The spin of six strongly repelling electrons on a seven-site cluster with 16 bonds

The seven sites have one orbital each, and the 16 bonds are 1–2–…–7, 1–3, 1–5, 1–6, 1–7, 2–5, 2–7, 3–5, 3–6, 4–6 and 4–7. The Hamiltonian is H = −t Σ hᵢⱼ + U Σ nᵢ↑nᵢ↓, where hᵢⱼ = Σσ (c†ᵢσ cⱼσ + h.c.) hops along a bond. Here t = 1, so energies are in units of t.

This finite Hubbard model holds six electrons, and E(S) is its lowest energy with total spin S. Which spin does the ground state have at large U, and from which U on can that be proved?

Each U that suffices for the proof is rounded up, as are bounds marked ≤. Ratios come from the printed numbers.

The one-electron levels are −4.622531, −0.618034, −0.360809, 0.478787, 1, 1.618034 and 2.504553. The fully polarized state fills the lowest six, for an energy of −2.5046 at any U. There is one hole, and the product of the matrix elements −t is negative around the loop through sites 1, 2 and 3, so Nagaoka's sign condition fails. Let T be the hopping, P project on states with no doubly occupied site, and Q = 1 − P. At U = ∞ only PTP is left.

S | multiplets in P | in Q | lowest of T | lowest of PTP
0 | 35 | 455 | −11.2027 | −3.2005
1 | 63 | 525 | −10.3632 | −3.1555
2 | 35 | 105 | −8.7451 | −3.0754
3 | 7 | 0 | −2.5046 | −2.5046

The singlet wins at U = ∞, and since that state feels no repulsion, its energy E* ≈ −3.2005 is an upper bound at every U. For another spin, let γ be the height of PTP above E*, and κ the depth of T below E*, so that Q(H − E*)Q ≥ U − κ. With B = QTP, the Schur complement shows that this spin lies above E* once U > κ + ‖B(PTP − E*)⁻¹B†‖, and more crudely once U > κ + ‖B‖²/γ. For S = 1 the crude value is about 7.1627 + 26.91/0.0450. Keeping all of QHQ gives the exact U at which the spin passes E*. Each value is rounded up and verified (0.2 s in all), and covers every larger U. S = 3 has no states in Q, and stays above E*.

S | κ | γ | ‖B‖² | U that suffices: crude | with the resolvent | with all of QHQ
1 | 7.1627 | 0.0450 | 26.91 | 606 | 570 | 561
2 | 5.5446 | 0.1251 | 18.95 | 158 | 150 | 144

So the ground state is a singlet for every U ≥ 561. The crude test asks for 1.08 times that, and the resolvent for 1.02 times. The singlet's own energy is lower at finite U, and an upper bound found at one U holds for all smaller U. Using it in place of E* extends the proof a step at a time.

from U | E(0) ≤ | first other spin to reach it | proved down to U
561 | −3.2499 | 1 | 267
267 | −3.3041 | 1 | 169
169 | −3.3638 | 1 | 121
121 | −3.4280 | 1 | 91.7
91.7 | −3.4997 | 1 | 72.3
72.3 | −3.5785 | 1 | 58.6
58.6 | −3.6648 | 1 | 48.5
48.5 | −3.7587 | 1 | 40.7

Together these prove S = 0 for all U ≥ 40.7, where we stop. Uncertified values of E(S) − E*, for the spins that depend on U, are:

U | S = 0 | S = 1 | S = 2
10 | −2.325 | −2.098 | −1.579
20 | −1.288 | −1.136 | −0.757
50 | −0.542 | −0.449 | −0.231
100 | −0.275 | −0.205 | −0.054
200 | −0.138 | −0.081 | 0.035
500 | −0.055 | −0.005 | 0.089
1000 | −0.028 | 0.020 | 0.107

Other electron numbers N < 7 go the same way.

N | E* | other S | κ | γ | ‖B‖² | U with the resolvent | with all of QHQ
2 | −7.7108 (S = 0) | 1 | −2.4702 | 2.4702 | 0.00 | 0 | 0
3 | −7.3363 (S = 1/2) | 3/2 | −1.7349 | 1.7349 | 0.00 | 0 | 0
4 | −6.7488 (S = 1) | 0 | 3.7323 | 0.1273 | 26.00 | 196 | 188
4 | the same | 2 | −1.6262 | 1.6262 | 0.00 | 0 | 0
5 | −5.3759 (S = 1/2) | 3/2 | 4.3692 | 0.0491 | 21.53 | 417 | 410
5 | the same | 5/2 | −1.2533 | 1.2533 | 0.00 | 0 | 0